A stack of four layers of electrons and holes

Fermions with the Coulomb interaction fill parallel planes, each with density 1/(πr_s²) and a neutralizing background in that plane, with no tunnelling. In Hartree units, we bound the ground-state energy per particle, ε, for d = 1, 5 and 10.

Layer | Height z | Charge | r_s | Flavours | Principal masses
1 | 0 | −1 | 3 | 1 | 1, 9
2 | d | 1 | 6 | 4 | 0.5
3 | 2d | −1 | 3 | 6 | 1, 2
4 | 3d | 1 | 6 | 4 | 1

Bounds on ε are rounded outwards (lower ones down, upper ones up). Gaps and the trial's gain come from the printed numbers.

A layer with ν flavours has kinetic energy at least t = 1/(ν m r_s²), and its Fermi sea has the exchange energy −8/(3π√ν r_s), with m the masses' geometric mean and exchange reduced by the ellipse. From above, each layer is independently a sea, a polarized sea or a crystal (a polarized determinant of Gaussians on a triangular lattice). Let x be its share of the particles.

Layer | Share x | t | Exchange | Best state | Kinetic | Potential
1 | 4/10 | 0.0370 | −0.263 | crystal | 0.0777 | −0.3056
2 | 1/10 | 0.0139 | −0.0707 | polarized | 0.0556 | −0.1415
3 | 4/10 | 0.0131 | −0.115 | polarized | 0.0786 | −0.2808
4 | 1/10 | 0.00694 | −0.0707 | crystal | 0.0352 | −0.1530
So Σxt = 0.0221 and ε ≤ −0.192.

From below (Onsager, Lieb–Narnhofer), smear each charge of layer i, and its background, over a ball of radius Rᵢ, and let zᵢⱼ be the layers' distances. By Newton's theorem that can only lower repulsion, and leaves attraction alone if Rᵢ + Rⱼ ≤ zᵢⱼ. The smeared energy is positive, once the self-energies 3x/(5R) are added. A sheet's potential is −2πn|z|, so unsmearing the backgrounds costs xᵢ⟨|zᵢⱼ + h − h′| − zᵢⱼ⟩/r_s,j² for each ordered pair of layers, h and h′ being heights in their balls. Within a layer that's 18xR/(35r_s²). For hollow shells 3/5 and 18/35 become 1/2 and 2/3.

d = 1 | 1 | 2 | 3 | 4
R | 0.66 | 0.34 | 0.66 | 0.34
R/r_s | 0.22 | 0.057 | 0.22 | 0.057
self-energy | 0.3636 | 0.1765 | 0.3636 | 0.1765
own background | 0.0151 | 0.0005 | 0.0151 | 0.0005
Opposite charges about touch for 1–2 (0.66 + 0.34 ≤ 1), 2–3 (0.34 + 0.66 ≤ 1) and 3–4 (0.66 + 0.34 ≤ 1). No two layers' balls overlap. So ε ≥ 0.0221 − 1.0802 − 0.0312, which certifies −1.090.

d = 5 | 1 | 2 | 3 | 4
R | 2.7 | 2.3 | 2.7 | 2.3
R/r_s | 0.90 | 0.38 | 0.90 | 0.38
self-energy | 0.0889 | 0.0261 | 0.0889 | 0.0261
own background | 0.0617 | 0.0033 | 0.0617 | 0.0033
Opposite charges about touch for 1–2 (2.7 + 2.3 ≤ 5), 2–3 (2.3 + 2.7 ≤ 5) and 3–4 (2.7 + 2.3 ≤ 5). No two layers' balls overlap. So ε ≥ 0.0221 − 0.2300 − 0.1300, which certifies −0.338.

d = 10 | 1 | 2 | 3 | 4
R | 3.2 | 6.5 | 3.2 | 6.5
R/r_s | 1.1 | 1.1 | 1.1 | 1.1
self-energy | 0.0750 | 0.0092 | 0.0750 | 0.0092
own background | 0.0731 | 0.0093 | 0.0731 | 0.0093
Opposite charges about touch for 1–2 (3.2 + 6.5 ≤ 10), 2–3 (6.5 + 3.2 ≤ 10) and 3–4 (3.2 + 6.5 ≤ 10). No two layers' balls overlap. So ε ≥ 0.0221 − 0.1684 − 0.1648, which certifies −0.312.

ε ≥ | d = 1 | d = 5 | d = 10
equal shells | −1.010 (R = 0.5) | −0.336 (R = 2.5) | −0.333 (R = 2.8)
unequal shells | −0.919 | −0.335 | −0.325
unequal balls | −1.090 | −0.338 | −0.312
best gap/0.214, the trial's gain over Σxt | 340% | 67% | 56%